Bose–Hubbard model on the two-leg ladder at filling 1

Each site of the infinite two-leg ladder holds any number of bosons, n = b†b. A site has 2 leg bonds and 1 rung bond.
H = −Σ_leg K_ij − Σ_rung K_ij + Σ u_i, with K_ij = b_i†b_j + h.c. and u = (3/2)n(n − 1).
Bound e, the lowest energy per site at mean density ⟨n⟩ = 1.

Bounds and percentage ranges are rounded outwards (lower ends down, upper ends up). Gaps and other percentages come from the printed numbers.

Anderson's bound writes H as a sum of overlapping cluster Hamiltonians h, each at least its lowest level. A chemical potential handles the density: replacing u by v = u + 0.3n shifts e by 0.3. Each h conserves N = Σ n, so small N can be diagonalized (levels at or near the minimum are rounded down, to certified floors). For the tail of large N, h is bounded by a sum of one-site floors, since ±K_ij ≤ n_i + n_j.
A leg bond has h = −K₁₂ + (1/3)(v₁ + v₂). On |1, 1⟩, |2, 0⟩ (symmetrized) it is [0.2, −2; −2, 1.2]. For N = 0…4 the lowest levels are 0, −0.9, −1.3616, −1.346, −0.847. For whole n the floor is 0.5n² − 1.4n ≥ n − 2.8 on each end, so h ≥ N − 5.6, which is at least −0.6 from N = 5 on.
A rung bond has the same h as a leg bond.
So e ≥ −0.3 − 1.3616 + 1/2 × (−1.3616) ≥ −2.343.

For the star of bonds around a site, let h be 0.61u + 0.29n at the centre, plus the mean of 0.26u + 0.5n − K over its 2 leg neighbours, plus 0.13u + 0.25n − 0.5K for its rung neighbour. For N = 0…7 the lowest levels are 0, −0.596, −0.904, −1.048, −1.0532, −0.927, −0.671, −0.289. For whole n the floor is 0.915n² − 2.125n ≥ 0.53n − 1.74 on the centre, 0.195n² − 0.445n ≥ 0.53n − 1.17 on each of 2 tips and 0.195n² − 0.445n ≥ 0.53n − 1.17 on one tip, so h ≥ 0.53N − 5.25, which is at least −1.01 from N = 8 on. The stars add up to H with u replaced by u + 1.04n, so e ≥ −1.04 − 1.0532 ≥ −2.094.

Trial states bound e from above. The best Gutzwiller product of one-site states that was found has probabilities P(0), P(1), … ≈ 0.262, 0.506, 0.202, 0.028, 0.002, <0.001, … with |⟨b⟩| = 0.96. From its unrounded amplitudes, on-site energy 0.8854 and hopping −2.766 give e ≤ −1.880. Products of clusters of 2 sites, holding all the rung bonds, give −1.897. Matrix-product states of bond dimension 2, 4, 8 and 12 give −1.941, −1.962, −1.965 and −1.966.

In the table, a cluster's bonds first have equal weights within a class, each with its share of its ends. Then each u, n and bond gets its own weight. The chemical potential is optimized for every entry. Sectors up to the listed N are certified one by one, on symmetric states, which hold the lowest level by Perron–Frobenius. A double star is a bond and every bond that touches it. 'With all neighbours' adds every adjacent site, and all bonds among them. Gaps from the reweighted bounds to −1.966 are relative to T = 2.78, the size of the hopping energy in the matrix-product state.
clusters | sites | N ≤ | states in the largest sector | e ≥ (equal) | e ≥ (reweighted) | gap | seconds
bonds | 2, 2 | 24 | 13 | −2.343 | −2.343 | 14% | 0.2
stars | 4 | 10 | 161 | −2.099 | −2.094 | 4.6% | 0.2
4-rings | 4 | 10 | 76 | −2.115 | −2.115 | 5.4% | 0.05
double stars | 6, 6 | 15 | 7752 | −2.048 | −2.035 | 2.5% | 2
two 4-rings on one bond | 6 | 15 | 3936 | −2.042 | −2.034 | 2.4% | 0.7
bonds with all neighbours | 6, 6 | 15 | 7752 | −2.043 | −2.033 | 2.4% | 2

Once averaged over the lattice's symmetries, a state has the same ⟨n⟩, ⟨u⟩ and ⟨K⟩ throughout each class, and reweighting exploits that. The optimum of the equally weighted bonds with all neighbours has these uncertified averages (leaving out a cluster whose bonds' best weights are nearly 0, where any missing share lies):
part | averages | its best share of the class's u or K
α: 2 sites of degree 3 | ⟨n⟩ = 1.00, ⟨u⟩ = 0.793 | 0.68
β: 2 sites of degree 1 | ⟨n⟩ = 1.00, ⟨u⟩ = 0.697 | 0.10
γ: 2 sites of degree 2 | ⟨n⟩ = 1.00, ⟨u⟩ = 0.764 | 0.22
1 leg bond α–α | ⟨K⟩ = 1.85 | 0.47
2 leg bonds α–β | ⟨K⟩ = 1.89 | 0.42
2 rung bonds α–γ | ⟨K⟩ = 1.85 | 0.99
1 leg bond γ–γ | ⟨K⟩ = 1.90 | 0.10
After reweighting, ⟨u⟩ = 0.779 on sites, ⟨K⟩ = 1.88 on leg bonds and ⟨K⟩ = 1.87 on rung bonds. Leaving the weights of n, of u or of the bonds unoptimized gives −2.034, −2.042 or −2.042. With all weights free, also making equivalent sites agree on every P(n) up to n = 4 adds nothing visible. Thus −2.033 ≤ e ≤ −1.966, and the Gutzwiller bound is too high by 3.0% to 5.6% of T.

With the hopping scaled by s, using reweighted two 4-rings on one bond:
s | e ≥ | Gutzwiller e ≤ | its largest |⟨b⟩|
1/4 | −0.165 | −0.062 | 0.67
1/2 | −0.689 | −0.566 | 0.89
3/4 | −1.342 | −1.201 | 0.94
5/4 | −2.744 | −2.580 | 0.97
3/2 | −3.465 | −3.293 | 0.98
2 | −4.924 | −4.740 | 0.99
As e is concave in s, the true hopping energy at s = 1 is at least (−4.924 + 1.966)/1 = −2.958 and at most (−1.966 + 0.689)/0.5 = −2.554.